Handy–Bessis bounds for the potential 1/r − 0.5r² + r⁴ inside a hard wall at r = 1 (three dimensions, ℓ = 0)

A particle in three dimensions has H = p² + V(r) inside a hard wall at r = 1, with V = 1/r − 0.5r² + r⁴ and ħ = 2m = 1. Its angular momentum is ℓ = 0. Bound the lowest level of this sector, E₀.

Bounds, including derived ones, are rounded outwards (lower ones down, upper ones up). Widths come from the printed numbers.

The reduced radial function u obeys −u″ + Uu = Eu, with U = V, and vanishes at the origin like r. The lowest state has no node, so μₜ = ∫rᵗ Gu dr, with G = r, are the moments of a positive measure. For a test function Gh, (H − E)Gh = GR with
  R = −h″ − 2r⁻¹h′ + (r⁴ − 0.5r² + r⁻¹ − E)h.
At E = E₀, ∫GRu dr = −σh(1), where σ = r |u′| at r = 1. Taking h = rᵗ gives
  μₜ₊₄ − 0.5μₜ₊₂ − Eμₜ + μₜ₋₁ − t(t + 1)μₜ₋₂ + σ = 0
With μ₀ = 1, in terms of E, μ₁, μ₋₁, μ₂, μ₃ and μ₄,
  σ = E − μ₋₁ + 0.5μ₂ − μ₄
  μ₅ = −1 − E + Eμ₁ + 3μ₋₁ − 0.5μ₂ + 0.5μ₃ + μ₄
  μ₆ = 6 − E − μ₁ + μ₋₁ − 0.5μ₂ + Eμ₂ + 1.5μ₄
  μ₇ = −0.5 − 1.5E + 12μ₁ + 0.5Eμ₁ + 2.5μ₋₁ − 1.75μ₂ + 0.25μ₃ + Eμ₃ + 1.5μ₄

Their Hankel matrix must be positive, also when weighted by r⁻¹ − 1. For instance,
  μ₃μ₅ − μ₄² = −μ₃ − Eμ₃ + Eμ₁μ₃ − 0.5μ₂μ₃ + 0.5μ₃² + μ₃μ₄ + 3μ₃μ₋₁ − μ₄² ≥ 0
Where that fails, some h has R > 0 and is not negative at a wall, which the integral above forbids at E₀. At E = 9,
  h = −r² − 10r + 11.3
  h′ = −2r − 10
  h″ = −2
  R = −r⁶ − 10r⁵ + 11.8r⁴ + 5r³ + 3.35r² + 89r − 105.7 + 31.3r⁻¹
R is positive for 0 < r < 1, with minimum 2.5 at r ≈ 0.558. As h > 0 too, the local energy E + R/h exceeds E, and E₀ > 9 (Barta).
At E = 11.6,
  h = r⁴ + 10r³ − 25r² + 4r + 10.03
  h′ = 4r³ + 30r² − 50r + 4
  h″ = 12r² + 60r − 50
  R = r⁸ + 10r⁷ − 25.5r⁶ − r⁵ + 10.93r⁴ − 117r³ + 274.985r² − 191.4r + 37.652 + 2.03r⁻¹
R is positive for 0 < r < 1, with minimum 0.19 at r ≈ 0.554. Also h > 0, so E₀ > 11.6.
At E = 12.5,
  h = −r⁴ − 20r³ + 47r² − 15r − 10.998
  h′ = −4r³ − 60r² + 94r − 15
  h″ = −12r² − 120r + 94
  R = −r⁸ − 20r⁷ + 47.5r⁶ − 5r⁵ − 21.998r⁴ + 256.5r³ − 582.001r² + 474.5r − 159.525 + 19.002r⁻¹
R is positive for 0 < r < 1, with minimum 0.031 at r ≈ 0.769. Here h(1) = 0.002, and h changes sign just inside the wall. Kept only where h < 0, so that hR < 0, the test function is a trial state of energy below E, so E₀ < 12.5.
The table has the best bounds found as more moments are used, each with an exactly checked h. Diagonalization guides the search for E. The interval's width is relative to the first excitation energy in this sector, E₁ − E₀ ≈ 30.3.

moments up to | matrix size | E₀ | width | seconds
r⁴ | 3 | ≥ 1 | — | 0.03
r⁶ | 4 | ≥ 9.9 | — | 0.03
r⁸ | 5 | [11.80, 12.45] | 0.021 | 0.05
r¹⁰ | 6 | [12.2250, 12.240] | 5.0×10⁻⁴ | 0.06
r¹² | 7 | [12.229689, 12.229752] | 2.1×10⁻⁶ | 0.08
r¹⁴ | 8 | [12.2297251, 12.2297295] | 1.5×10⁻⁷ | 0.09

With moments up to r⁸: without the matrix weighted by r⁻¹ − 1, only E₀ ≥ 1 is found.

Let E* be the lowest level for ℓ = 1. With test functions r² h,
  R = −h″ − 4r⁻¹h′ + (r⁴ − 0.5r² + r⁻¹ − E)h
  μₜ₊₄ − 0.5μₜ₊₂ − Eμₜ + μₜ₋₁ − t(t + 3)μₜ₋₂ + σ = 0
  σ = E − μ₋₁ + 0.5μ₂ − μ₄
  μ₅ = −1 − E + Eμ₁ + 5μ₋₁ − 0.5μ₂ + 0.5μ₃ + μ₄
  μ₆ = 10 − E − μ₁ + μ₋₁ − 0.5μ₂ + Eμ₂ + 1.5μ₄
At E = 21,
  h = −r⁴ + 10r³ − 15r² − 0.6r + 6.61
  h′ = −4r³ + 30r² − 30r − 0.6
  h″ = −12r² + 60r − 30
  R = −r⁸ + 10r⁷ − 14.5r⁶ − 5.6r⁵ + 35.11r⁴ − 210.7r³ + 349.695r² − 182.4r + 10.59 + 9.01r⁻¹
R is positive for 0 < r < 1, with minimum 0.052 at r ≈ 0.552. Also h > 0, so E* > 21.
At E = 22.3,
  h = r⁴ − 5r³ + 6.77r² − 1.63r − 1.1398
  h′ = 4r³ − 15r² + 13.54r − 1.63
  h″ = 12r² − 30r + 13.54
  R = r⁸ − 5r⁷ + 6.27r⁶ + 0.87r⁵ − 26.8248r⁴ + 113.315r³ − 183.4011r² + 133.119r − 43.91246 + 5.3802r⁻¹
R is positive for 0 < r < 1, with minimum 0.0033 at r ≈ 0.777. Here h(1) = 0.0002, and h changes sign just inside the wall, so E* < 22.3.
Moments up to r¹⁴ put E* in [22.0194705, 22.0194765], and E* − E₀ in [9.7897410, 9.7897514].